Three spinless fermions in a harmonic trap with a barrier, in one dimension

Three spinless fermions (ħ = m = 1) move in the continuum on the whole line, in the potential v(x) = 0.5x² + 5 exp(−x²). They have the softened dipolar repulsion w(r) = 0.5/(r² + 1)^(3/2). E is the lowest level, and E′ the second level.

Bounds, including those on orbital energies and Onsager's cost, are rounded outwards (lower ones down, upper ones up). Tabulated gaps come from the printed numbers.

Cutting the line at ±6 with Neumann conditions can only lower E, and v ≥ 18.000 outside. With one, two or three particles out there, their repulsion dropped and the rest bounded as below, the energy is at least 5.295 + 18.000 = 23.295, 2.617 + 2 × 18.000 = 38.617 or 3 × 18.000 = 54.000. So a lower bound for |x| < 6 holds on the whole line, up to 23.295.

Inside the cuts, orbitals 1 to 5 have energies of at least 2.617, 2.659, 4.290, 4.576, 5.739. Dropping w gives E ≥ 2.617 + 2.659 + 4.290 = 9.566.

Onsager: w is positive definite, so the three particles with countercharges 0.9, 0.6 and 0.9 at −2, 0 and 2 have energy ≥ 0, self-terms included. In place of their repulsion, v gains 0.9w(|x + 2|) + 0.6w(|x|) + 0.9w(|x − 2|), at a cost of ½(3 + 0.9² + 0.6² + 0.9²)w(0) + 1.08w(2) + 0.81w(4) ≤ 1.300. The new levels inside the cuts give E ≥ 2.994 + 3.041 + 4.620 − 1.300 = 9.355, worse than dropping w.

A preliminary trial state gives E ≤ 9.77. Bazley's inequality w ≥ P[P(w + c)⁻¹P]⁻¹P − c holds for any projection P and shift c > 0. If P keeps the orbital products with energy under the cutoff 9.77 + 3c, all others stay at or above 9.77, and a finite matrix gives the bound. Projected singly, the pairs in the orbitals (1,2,3), even or odd under exchange, would trade means for harmonic means:
pair | number | ⟨w⟩ | 1/⟨1/(w + 0.3)⟩ − 0.3
(1,2) odd | 1 | 0.175 − 0.157 ≈ 0.018 | 0.018
(1,3) odd | 1 | 0.132 − 0.043 ≈ 0.089 | 0.069
(2,3) odd | 1 | 0.131 − 0.033 ≈ 0.098 | 0.076
First order is about 9.566 + 0.018 + 0.089 + 0.098 ≈ 9.771. The cutoff 10.67 keeps two states and gives 9.749. The best trial state's main configurations in the first eight orbitals have these uncertified weights.
orbitals | energy | in that matrix's lowest state | in the best trial state
(1,2,3) | 2.617 + 2.659 + 4.290 = 9.566 | 1.0000 | 0.9990
(1,3,4) | 2.617 + 4.290 + 4.576 = 11.483 | left out | 0.0003
all others | – | under 0.0005 | 0.0007

Rayleigh–Ritz with walls at ±6 gives upper bounds, and gaps are relative to w's effect, 0.204.
c | cutoff | Neumann states | lower | upper | gap | time
0.3 | 10.67 | 2 | 9.749 | 9.773 | 12% | 40 ms
0.7 | 11.87 | 6 | 9.761 | 9.772 | 5.4% | 40 ms
1.5 | 14.27 | 16 | 9.7676 | 9.7702 | 1.3% | 40 ms
3 | 18.77 | 72 | 9.76933 | 9.76973 | 0.20% | 50 ms
5 | 24.77 | 226 | 9.769574 | 9.769643 | 0.034% | 90 ms
10 | 39.77 | 1168 | 9.7696200 | 9.7696254 | 0.0026% | 1.1 s
At the fixed cutoff 24.77, c = 0.25 gives 9.768869, c = 2.5 gives 9.769514, c = 5 gives 9.769574 and c = 5.5 gives only the omitted states' 24.77 − 3 × 5.5 = 8.27. Altogether 9.7696200 ≤ E ≤ 9.7696254. Even without w, the enclosures of the orbital energies would leave a gap of 2.8×10⁻⁶.

The same method encloses the other states.
state | bound without w (inside the cuts) | main orbitals and weight | lower | upper | minus E
second level | 9.852 | (1,2,4), over 99% | 10.0565656 | 10.0565714 | [0.2869402, 0.2869514]
third level | 11.015 | (1,2,5), over 99% | 11.2176592 | 11.2176644 | [1.4480338, 1.4480444]

Other repulsions give:
w | E | E′ − E
0.05/(r² + 1)^(3/2) | [9.58814, 9.58815] | [0.28573, 0.28575]
0.125/(r² + 1)^(3/2) | [9.61871, 9.61873] | [0.28592, 0.28596]
0.25/(r² + 1)^(3/2) | [9.66938, 9.66939] | [0.28626, 0.28629]
0.75/(r² + 1)^(3/2) | [9.86839, 9.86843] | [0.28758, 0.28766]